Bosons at fillings 1/2, 2 and 10 of the lowest Landau level, with dipolar repulsion and a contact force

Spinless bosons on the infinite plane are confined to the lowest Landau level, with ν particles per flux quantum. Lengths are in magnetic lengths. Parallel dipoles stand side by side in a frozen Gaussian transverse state with oscillator length 0.6. The net contact term is tuned to zero, and the rest falls as 1/r³. The pair potential is v(r) = 0.5 (4/√π) ∫₀^∞ s² exp(−s²r²) ds/(1 + 0.72s²)^(3/2). A contact force adds the pseudopotential V₀ = 1. We bound ε, the least interaction energy per particle less the uniform mean field, in this projected model.

Bounds are rounded outwards: lower ones and their terms down, and upper ones (the trial states' energies) up. Gaps and percentages come from the printed numbers.

The guiding centres Rⱼ have a structure factor s = ⟨|Σⱼ exp(ik·Rⱼ)|²⟩/N ≥ 0, averaged over angles and without the mean density's peak. Write x = k² and [f] = ∫s f exp(−x/2) dx. A particle has on average aₘ = 2ν − 2(−1)ᵐ + [Lₘ] ≥ 0 partners of relative angular momentum m, with Laguerre's Lₘ(x). The statistics make aₘ = 0 for odd m. With U = 1 + v̂/(4π), ε = ε₀ + [U]/2, where ε₀ = −½∫U exp(−x/2) dx = −1.1582, rounded down. Since s ≥ 0, any W ≤ U has [W] ≤ [U]. A certificate is a W whose moment the constraints bound from below. Interval arithmetic proves each inequality for all x > 0.

ν = 1/2.
W = 1.13L₀ + 0.02L₁ = 1.15 − 0.02x ≤ U

x | 0.5 | 1 | 2 | 4 | 7 | 10 | 15
U | 1.203 | 1.168 | 1.132 | 1.096 | 1.070 | 1.056 | 1.042
W | 1.140 | 1.130 | 1.110 | 1.070 | 1.010 | 0.950 | 0.850

So [W] = 2.22 − 2.3ν + 1.13a₀, and ε ≥ −1.1582 + 0.5350 = −0.6232.

ν = 2.
W = −0.192L₁ + 0.025L₃ = −0.167 + 0.117x + 0.075x²/2 − 0.025x³/6 ≤ U

x | 0.5 | 1 | 2 | 4 | 7.4 | 10 | 15
U | 1.203 | 1.168 | 1.132 | 1.096 | 1.068 | 1.056 | 1.042
W | −0.100 | −0.017 | 0.184 | 0.634 | 1.064 | 0.586 | −4.037

So [W] = 0.334 + 0.334ν, and ε ≥ −1.159 + 0.501 = −0.658.

ν = 10. Use the same certificate.

So [W] = 0.334 + 0.334ν, and ε ≥ −1.159 + 1.837 = 0.678.

From above, a condensate with one vortex in each cell of area 2π has ε = νΣU(G²) exp(−G²/2), over nonzero reciprocal vectors. The triangular lattice's first shells, of six each, have G² = 4π/√3 times 1, 3 and 4, where U = 1.069, 1.032 and 1.025. The table sums all shells, unrounded. Laughlin's 1/p state has aₘ = 0 for m < p, so its energy is at most the largest that the constraints then allow.

State | ν = 1/2 | ν = 2 | ν = 10
triangular vortex lattice | 0.086 | 0.35 | 1.71
square vortex lattice | 0.097 | 0.39 | 1.94
Laughlin fluid | −0.524 (1/2) | – | –
domains of Laughlin's 1/2 and a vortex lattice | – | 0.61 (lattice at ν = 9/4) | –

Optimized lower bounds follow, first from the pair constraints up to a given m, and last with one group of them left out.

Constraints | ν = 1/2 | ν = 2 | ν = 10 | Time
s ≥ 0 alone | −1.159 | −1.16 | −1.16 | –
m ≤ 1 | −0.611 | −1.16 | −1.16 | 0.02 s
m ≤ 3 | −0.611 | −0.66 | 0.68 | 0.04 s
m ≤ 5 | −0.610 | −0.62 | 0.74 | 0.04 s
m ≤ 7 | −0.609 | −0.62 | 0.74 | 0.04 s
m ≤ 11 | −0.609 | −0.61 | 0.75 | 0.06 s
m ≤ 15 | −0.609 | −0.61 | 0.75 | 0.06 s
m ≤ 19 | −0.609 | −0.61 | 0.75 | 0.08 s
m ≤ 19 without the statistics' zeros | −0.610 | −1.16 | −1.16 | –
m ≤ 19 without aₘ ≥ 0 | −0.903 | −0.65 | 0.71 | –

With gaps relative to |ε₀|:
At ν = 1/2, −0.609 ≤ ε ≤ −0.524 (7.3%).
At ν = 2, −0.61 ≤ ε ≤ 0.35 (83%).
At ν = 10, 0.75 ≤ ε ≤ 1.71 (83%).

The first amplitudes at the relaxations' optima are uncertified, and 0 means under 0.0005.

m | 0 | 2 | 4 | 6
pseudopotential Vₘ | 1.19 | 0.0198 | 0.00757 | 0.00419
ν = 1/2: aₘ with pair constraints | 0 | 1.58 | 5.18 | 0
ν = 2: aₘ with pair constraints | 3.03 | 13.55 | 0 | 12.36
in the best trial state | 4.64 | 12.26 | 0 | 17.14
ν = 10: aₘ with pair constraints | 21.58 | 62.65 | 0 | 80.25
in the best trial state | 23.19 | 61.31 | 0 | 85.71